Certified correlations of the spin-(½, 3/2, 3/2, ½) Heisenberg dimer–plaquette chain

Each cell n ∈ ℤ has spins aₙ, bₙ, cₙ and dₙ of lengths ½, 3/2, 3/2 and ½ (ħ = 1), and

H = Σₙ [aₙ·bₙ + aₙ·cₙ + bₙ·dₙ + cₙ·dₙ + 0.25 bₙ·cₙ + 2 dₙ·aₙ₊₁].

Bound the mean of O = (bₙ·cₙ)², averaged over n, in every ground state, and then other correlations.

Bounds are rounded outwards (lower ones down, upper ones up). Widths come from the printed bounds.

The spectrum of O runs from 0.5625 to 14.0625. A matrix-product state of bond dimension χ = 48 has energy at most U = −3.8656 per cell. A ground state of H is a trial state for H + tΣₙO, so if that operator's energy is at least L(t), then t⟨O⟩ ≥ L(t) − U.

For t = 0.25, that operator is the sum of the translates of

K = a₂·b₂ + a₂·c₂ + b₂·d₂ + c₂·d₂ + 0.25 b₂·c₂ + d₁·a₂ + d₂·a₃ + 0.25 (b₂·c₂)².

The lowest sectors of K begin at −3.128 for total spin 1, −3.5231 for 2 and −2.658 for 3. So ⟨O⟩ ≥ (−3.524 + 3.8656)/0.25 ≥ 1.366.

For t = −0.25, take

K = a₁·b₁ + a₁·c₁ + b₁·d₁ + c₁·d₁ + 0.25 b₁·c₁ + 2 d₁·a₂ − 0.25 (b₁·c₁)².

The lowest sectors of K begin at −381/64 ≈ −5.953 for total spin ½, −269/64 ≈ −4.203 for 3/2 and −5.328 for 5/2. So ⟨O⟩ ≤ (−381/64 + 3.8656)/(−0.25) ≤ 8.351.

Averaged over translations, any state's density matrix on the consecutive sites a₁, b₁, c₁, d₁, a₂, b₂, c₂, d₂ (written a₁…d₂) has equal marginals on its first and last four spins. Minimizing the energy over all such matrices, at round values of t picked with hindsight from the optimization below, gives:

t | L(t) | ⟨O⟩
−0.5 | −9.469 | ≤ 11.207
−0.2 | −5.2501 | ≤ 6.923
−0.1 | −4.4299 | ≤ 5.643
0.02 | −3.82237 | ≥ 2.161
0.05 | −3.6705 | ≥ 3.902
0.1 | −3.6075 | ≥ 2.581

With t optimized for each side (in places only coarsely), and shown rounded, the interval closes as follows. Each row rests on separate certificates, which are not printed. Widths are fractions of the operator's spectral range.

best cluster tried of each length, by L(0) | L(0) | best t found (lower, upper) | ⟨O⟩ | width | time
a₁…a₂ | −4.063 | 0.046702, −0.1805 | 0.817 to 6.153 | 40% | 0.4 s
d₁…a₃ | −3.924 | 0.0577, −0.1651 | 4.057 to 5.414 | 10% | 0.2 s
c₁…a₃ | −3.924 | 0.0577, −0.1651 | 4.057 to 5.414 | 10% | 0.7 s
a₁…d₂ | −3.924 | 0.0577, −0.1651 | 4.057 to 5.414 | 10% | 3 s

Without any U, a₁…d₂ allows 0.5625 to 14.0625; with U = −2.937 (χ = 1), 0.5625 to 11.038; with U = −3.663 (χ = 2), 0.5625 to 6.641; with U = −3.847 (χ = 4), 3.735 to 5.527.

The same method bounds other means. The last two columns, from the density matrix that gives L(0) and from the trial state, are uncertified.

operator | spectral range | proved on a₁…d₂ | width | at L(0) | trial state
aₙ·bₙ | 2 | −1.109 to −0.772 | 17% | −0.962 | −0.959
bₙ·cₙ | 6 | 1.580 to 2.25 | 11% | 2.250 | 2.250
dₙ·aₙ₊₁ | 1 | −0.410 to −0.225 | 19% | −0.319 | −0.297
(bₙ·cₙ)² | 13.5 | 4.057 to 5.414 | 10% | 5.062 | 5.062
cₙ·aₙ₊₁ | 2 | 0.559 to 0.75 | 9.6% | 0.729 | 0.640
aₙ·dₙ | 1 | 0.198 to 0.25 | 5.2% | 0.237 | 0.234
bₙ·aₙ₊₁ | 2 | 0.559 to 0.75 | 9.6% | 0.729 | 0.640
cₙ·bₙ₊₁ | 6 | −3.269 to −1.418 | 31% | −2.767 | −2.266
aₙ·aₙ₊₁ | 1 | −0.315 to −0.090 | 23% | −0.201 | −0.169

These averages over n have consequences. The spins aₙ and bₙ are entangled for at least some n, as −0.772 < −0.75, the limit for separable states. The term 0.25 bₙ·cₙ has a positive mean energy, at least 0.395.